7 + 4 + 3 unequal charges on the sphere S² with the Coulomb repulsion 1/r

14 classical particles lie on the unit sphere in ℝ³: 7 of kind A with charge q = 1, 4 of kind B with charge q = 6 and 3 of kind C with charge q = 10. A pair at chord distance r has the energy qq′ times 1/r. Enclose the lowest total energy E₀.

Bounds are rounded outwards (lower ones down, upper ones up). Unless stated otherwise, gaps come from the printed bounds.

With t = x·y = 1 − r²/2, two unit charges have f(t) = 1/(2 − 2t)^(1/2). The zonal polynomials of S² are P₁ = t, P₂ = (3t² − 1)/2, P₃ = (5t³ − 3t)/2, P₄ = (35t⁴ − 30t² + 3)/8, … By the addition theorem, Σ_ij z_i z_j P_k(t_ij) ≥ 0 for any weights z.

First take z = q. Then any h = Σ c_k P_k ≤ f with c₁, c₂, … ≥ 0 gives E₀ ≥ [3721c₀ − 451h(1)]/2, as Σq = 61 and Σq² = 451. That is the Delsarte–Yudin problem for M = 3721/451 ≈ 8.251 equal particles. If their low multipoles vanished, a particle's partners would have Σ t^j = M⟨t^j⟩ − 1, with the uniform average ⟨t^j⟩, that is −1, 1.7502, −1, 0.6501, … The best h of degree m touches f at the nodes t of their Gauss or Radau rule, with weights w, and proves 225.5 Σ w f. The table uses the unrounded t and w.
m | t (w) | f(t) | lower bound
1 | −0.138 (7.25) | 0.6629 | 1083.7
2 | −1 (1.67), 0.120 (5.58) | 0.5000, 0.7538 | 1136.8
3 | −0.717 (2.89), 0.246 (4.36) | 0.5397, 0.8145 | 1152.4

A single h touches f at the same t for all pairs, whatever their charges. Instead give pairs of the kinds a and b their own h_ab = c_ab + Σ G_k[a, b] P_k ≤ f. If the matrices G_k are positive semidefinite, each multipole term T_k = ½ Σ_ij q_i q_j G_k[a_i, a_j] P_k(t_ij) is nonnegative, and E is a constant plus Σ_pairs qq′(f − h_ab) + Σ T_k. A certificate of degree 3, checked in interval arithmetic, is
h_AA = 0.81188 + 0.6302 P₁ + 0.4041 P₂ + 0.2964 P₃
h_AB = 0.82461 + 0.5478 P₁ + 0.3007 P₂ + 0.1418 P₃
h_AC = 0.81505 + 0.4954 P₁ + 0.2371 P₂ + 0.0881 P₃
h_BB = 0.80981 + 0.4763 P₁ + 0.224 P₂ + 0.0688 P₃
h_BC = 0.79381 + 0.4307 P₁ + 0.1764 P₂ + 0.0426 P₃
h_CC = 0.77648 + 0.3895 P₁ + 0.1392 P₂ + 0.0264 P₃
The G_k pass an exact positivity test, with determinants 1.8×10⁻⁹, 7.9×10⁻⁹, 3.0×10⁻¹⁰. The constant is qq′c_ab for each pair, less ½q² Σ_k G_k[a, a] for each particle:
E₀ ≥ 21 × 0.81188 + 168 × 0.82461 + 210 × 0.81505 + 216 × 0.80981 + 720 × 0.79381 + 300 × 0.77648 − 3.5 × 1.3307 − 72 × 0.7691 − 150 × 0.5551 = 1162.85297.

Semidefinite programs give the best certificates. The middle columns are the dual optimum's nearest shell with at least 0.05 partners, as t (partners), and are uncertified.
degree | A around A | A around B | A around C | B around B | B around C | C around C | lower bound | seconds
1 | 0.087 (6) | 0.004 (7) | −0.068 (7) | −0.087 (3) | −0.165 (4) | −0.25 (2) | 1086.1 | 0.09
2 | 0.447 (5.73) | 0.33 (5.32) | 0.227 (4.87) | 0.192 (2.73) | 0.069 (2.7) | −0.07 (2) | 1142.0 | 0.1
3 | 0.695 (5.56) | 0.539 (2.99) | 0.388 (3.56) | 0.344 (1.73) | 0.162 (2.82) | −0.038 (1.39) | 1162.95 | 0.1
4 | 0.788 (3.27) | 0.588 (2.53) | 0.422 (4.08) | 0.345 (2) | 0.163 (2.51) | −0.05 (1.55) | 1166.18 | 0.2
6 | 0.835 (1.38) | 0.612 (2.23) | 0.493 (4.39) | 0.336 (1.71) | 0.164 (2.87) | −0.032 (0.77) | 1168.30 | 0.3
10 | 0.836 (0.37) | 0.641 (2.38) | 0.518 (4.38) | 0.335 (1.63) | 0.166 (2.71) | −0.041 (0.58) | 1169.028 | 0.5
18 | 0.836 (0.37) | 0.641 (2.37) | 0.518 (4.39) | 0.336 (1.62) | 0.166 (2.72) | −0.044 (0.57) | 1169.028 | 1.0

The best of 800 numerical descents (point group Cs) has its nearest pairs in these ranges (up to four in a row).
pairs | t (partners) | energy of all such pairs
A around A | 0.89 to 0.84 (1.14), 0.59 (0.29), 0.18 (0.57), 0.05 (0.29) | 19.0121
A around B | 0.7 (0.5), 0.63 to 0.62 (1), 0.3 (0.5), 0.1 to 0.09 (1) | 127.1250
A around C | 0.51 to 0.45 (4.67), −0.54 (0.33), −0.67 (0.67), −0.86 (0.33) | 176.0686
B around B | 0.37 to 0.33 (1.5), −0.72 (1), −0.82 (0.5) | 152.8961
B around C | 0.23 to 0.15 (3), −0.75 to −0.8 (1) | 518.4303
C around C | −0.44 to −0.48 (2) | 176.0784
So 1169.028 ≤ E₀ ≤ 1169.611. Relative to the correlation energy (the 465.4 saved over random positions), the gap is 3.7% with a single h of degree 3, and with matrices 18% at degree 1, 5.9% at 2, 1.4% at 3, 0.74% at 4, 0.28% at 6, 0.13% at 10 and 0.13% at 18.

From unrounded values, the last gap comes from f − h on AB pairs (18%), f − h on AA pairs (13%), T₈ (9%), T₄ (9%) and other terms, each no larger (51% in all). In the degree-18 certificate, the top eigenvectors of G₁, G₂, …, times the charges, weight a C 7.29, 4.95, 2.57, 0.5, −0.94, −1.57, −1.45, −0.37 times as much as an A, against the charge ratio 10.